Anisotropic Rabi model: lowest level of a sector

A doublet (σz = ±1, σ₊ = σ₋† = |↑⟩⟨↓|) couples to an untruncated oscillator a. In units of a's quantum,
H = a†a + 0.25σz + 0.6(aσ₊ + a†σ₋) + 0.2(a†σ₊ + aσ₋).
Enclose the lowest energy E among the states that H connects to |0,↓⟩ (no quanta).

Bounds are rounded outwards (lower ones down, upper ones up). Gaps, misses and percentage errors come from the printed numbers.

aσ₊ annihilates |0,↓⟩, and a†σ₊ and a†σ₋ alternately generate |0,↓⟩, |1,↑⟩, |2,↓⟩, |3,↑⟩, |4,↓⟩, …. In this chain d(n) = ⟨n|H|n⟩ and β(n) = ⟨n−1|H|n⟩², counting sites from 0.
|2j,↓⟩: d(2j) = 2j − 0.25, β(2j) = 0.36(2j).
|2j+1,↑⟩: d(2j+1) = (2j+1) + 0.25 = 2j + 1.25, β(2j+1) = 0.04(2j+1).
Thus d = −0.25, 1.25, 1.75, 3.25, 3.75, 5.25, 5.75, 7.25, … and β = 0, 0.04, 0.72, 0.12, 1.44, 0.2, 2.16, 0.28, ….

For any weight q > 0, a link can lower the energy by at most qψ(n)² + (β/q)ψ(n−1)², by a completed square. So H ≥ diag R, with R(n) = d(n) − q(n) − β(n+1)/q(n+1) and q(0) = 0. The weights q(2j) = 2j and q(2j+1) = 2j+1 give
R(2j) = 2j − 0.25 − 2j − 0.04 = −0.29,
R(2j+1) = 2j + 1.25 − (2j+1) − 0.36 = −0.11.
So R = −0.29, −0.11, −0.29, −0.11, −0.29, … and E ≥ R(0) = −0.29.

Now keep sites 0 to 3 exact. For the tail, q(2j) = 0.8(2j) and q(2j+1) = 0.8(2j+1) give
R(2j) = 2j − 0.25 − 0.8(2j) − 0.05 = 0.4j − 0.3,
R(2j+1) = 2j + 1.25 − 0.8(2j+1) − 0.45 = 0.4j.
Beyond site 3, R(n) ≥ R(4) = 0.5 ≥ x = −0.2842, so there the pivots of H − x, eliminated inwards by p(n) = d(n) − x − β(n+1)/p(n+1), are at least q(n). From q(4) = 3.2, rounding down:
p(3): 3.5342 − 1.44/3.2 → 3.0842
p(2): 2.0342 − 0.12/3.0842 → 1.9952
p(1): 1.5342 − 0.72/1.9952 → 1.1733
p(0): 0.0342 − 0.04/1.1733 → 0.0001
All are positive, so E ≥ −0.2842. The state ψ = (100, −17, 7, −1) has Σψ² = 10339 and Σdψ² = −2500 + 361.25 + 85.75 + 3.25 = −2049.75, and the links subtract 2(1700√0.04 + 119√0.72 + 7√0.12) ≥ 886.7, so ⟨H⟩ ≤ (−2049.75 − 886.7)/10339 ≤ −0.284.

The coupling lowers the level by S = d(0) − E ≈ 0.0341. Each row is a separate certificate, whose pivots keep more digits than the worked ones.
last site kept | lower (pivots) | upper (chain cut there) | gap/S | time
1 | −0.287 | −0.276 | 0.32 | 3 ms
2 | −0.28416 | −0.28390 | 0.0076 | 4 ms
3 | −0.284095 | −0.284068 | 7.9e-4 | 4 ms
4 | −0.28408854 | −0.28408826 | 8.2e-6 | 3 ms
5 | −0.284088478 | −0.284088459 | 5.6e-7 | 4 ms

The bound −0.29 misses by 17% of S, of which 86% is ⟨R⟩ − R(0) and 14% the dropped squares. Uncertified, ⟨a†a⟩ ≈ 0.0384 and ⟨σz⟩ ≈ −0.944.

Second-order perturbation theory about site 0 gives −0.25 − 0.04/1.5 ≈ −0.2767, which is too high by 22% of S. Fourth order adds (0.04/1.5²)(0.04/1.5 − 0.72/2) ≈ −0.0059, and the sum, −0.2826, is too high by 4.4% of S. Without the odd links (rotating-wave approximation) the lowest level is the unpaired |0,↓⟩, at −0.25, which is too high by 100% of S.

With the couplings scaled by λ, new round weights, and the miss and S taken from each row's upper bound:
λ | bound from the least R | E | its miss/S
0.25 | −0.252500 | [−0.251691, −0.251690] | 48%
0.5 | −0.26000 | [−0.25706, −0.25705] | 42%
1.5 | −0.36250 | [−0.36145, −0.36144] | 0.95%
2 | −0.6500 | [−0.5816, −0.5815] | 21%
3 | −2.190 | [−1.468, −1.467] | 59%